Zero-point energy of ¹¹B³²S from local energies

The ²Σ⁺ state of ¹¹B³²S, not rotating and with electron spin ignored, is modelled in cm⁻¹ on the whole line by

H = −6.669 d²/dx² + V, V = 51700y² + 2000y³ + 1000y⁴, y = 1 − e⁻ˣ < 1.

Here x = 1.8(r − 1.621) for a bond length r in Å, and the reduced mass 8.1894 u gives the kinetic coefficient K = 6.669. V was fitted to CCSD(T)/def2-TZVPP energies from 1.40 to 1.94 Å (rms error 4 cm⁻¹ about its unrounded minimum) and made to keep a single well outside that range; the rounded numbers define H.

Enclose the lowest eigenvalue E₀, and test the spectroscopic formulas for ¹¹B³²S against it. All claims are about this model, not about experiment.

Bounds, including any figure marked "at least", are rounded outwards (lower ones down, upper ones up). Slacks and percentages come from the printed numbers.

Expanding, V = 51700(x² − 0.9613x³ + 0.5446x⁴ + …). Perturbation theory then gives levels Y₀₀ + ωₑ(v + ½) − ωₑxₑ(v + ½)², with ωₑ = 2√(6.669·51700) = 1174.371832, ωₑxₑ = 6.107239 and Dunham's constant Y₀₀ = 0.013941.

A Morse curve D(y − η)² has levels (2v + 1)√(KD)(1 − η) − K(v + ½)². With D = 50722 and η = −0.00022, V minus that curve is about −0.002455 − 22.32y + 978y² + 2000y³ + 1000y⁴, which is at least −0.13 (lowest at y = 0.011). So

E₀ ≥ √(6.669·50722)·1.00022 − 6.669/4 − 0.13 ≥ 579.9.

For A = d/dx + W(y), H = K A†A + U with U = V − KW² + K(1 − y)dW/dy, so E₀ ≥ min U. A linear W repeats the Morse comparison. A term wy² in W would cancel the 2000y³ at w ≈ 1.70, and keeps U bounded below for |w| < √(1000/6.669) = 12.2. Take

W = −0.48066 + 88.047y + 1.703y²,
U ≈ 585.6447 + 0.002281y − 11.71y² + 0.04638y³ + 980.7y⁴.

U has minima 585.6095 at y = −0.077 and 585.6099 at y = 0.077, so E₀ ≥ 585.609. That removes 99% of the Morse bound's slack. It is still 0.064 under the best upper bound below, 585.672755. In an uncertified grid solution the discarded K⟨A†A⟩ accounts for 1.9×10⁻⁵ cm⁻¹, and the rest is the mean of U above the bound.

From above, take φ = exp(−87.53x − 88e⁻ˣ). Integrating by parts, 176⟨yⁿ⁺¹⟩ = (0.94 − n)⟨yⁿ⟩ + n⟨yⁿ⁻¹⟩, so ⟨y⟩ = 0.005341, ⟨y²⟩ = 0.0056799974, ⟨y³⟩ = 2.648×10⁻⁵ and ⟨y⁴⟩ = 9.651×10⁻⁵. The kinetic energy is 6.669·87.53/2, and

E₀ ≤ ⟨H⟩ ≈ 291.86879 + 293.65587 + 0.05297 + 0.09651, at most 585.6742.

The local energy Hφ/φ ≈ 585.4 − 35.21y + 55.26y² + 2000y³ + 1000y⁴ has variance σ² = 4.4244. Also V ≥ 50700y² − 1, which puts E₁ above 1728. Temple's inequality, E₀ ≥ ⟨H⟩ − σ²/(E₁ − ⟨H⟩), then lowers ⟨H⟩ by 4.4244/(1728 − 585.6742) ≈ 0.00387, to E₀ ≥ 585.6702.

Now multiply φ by a polynomial F(y). Any positive ψ gives Barta's bound E₀ ≥ min Hψ/ψ, which is the factorization with W = −ψ′/ψ; a linear program chooses F for it. Temple's bound uses the F of lowest energy (Ritz's). Each slack is the distance below 585.672755, relative to the anharmonic shift |E₀ − ωₑ/2| = 1.51.

degree ≤ | Barta | slack | Temple | slack | Ritz (upper) | time
0 | −927.3 | 100000% | 585.6702 | 0.17% | 585.6742 | 200 ms
2 | 582.0 | 243% | 585.6701 | 0.18% | 585.6741 | 400 ms
4 | 585.47 | 13% | 585.672749 | 0.00040% | 585.672755 | 500 ms
6 | 585.6654 | 0.49% | 585.672754 | 6.6×10⁻⁵% | 585.672755 | 800 ms
8 | 585.67257 | 0.012% | 585.672754 | 6.6×10⁻⁵% | 585.672755 | 1.3 s

Barta's certificate for degree ≤ 6 is F = 1 + 0.01078y − 0.0197y² − 0.5788y³ − 0.653y⁴ − 0.417y⁵ + 0.66y⁶. Its local energy dips to 585.66571 at y = −0.152, 585.66549 at y = −0.015 and 585.66543 at y = 0.112, while φ has an rms width of 0.075 in y. Sturm's theorem shows that neither F nor (H − 585.6654)(Fφ)/φ has a root with y ≤ 1.

Barta's bound passes Temple's for φ alone at degree 8. For ¹¹B³²S the best enclosure is 585.672754 ≤ E₀ ≤ 585.672755 cm⁻¹. Hence ωₑ/2 = 587.19 is too high by at least 1.5, ωₑ/2 − ωₑxₑ/4 = 585.6591 is too low by at least 0.013 and ωₑ/2 − ωₑxₑ/4 + Y₀₀ = 585.673047 is too high by at least 0.00029.

Gaps and ratios use the printed bounds unless stated. Intermediate decimals and uncertified values are each rounded from full precision. The final lower bound is the table's at degree 6, and the worked certificates are lower rungs.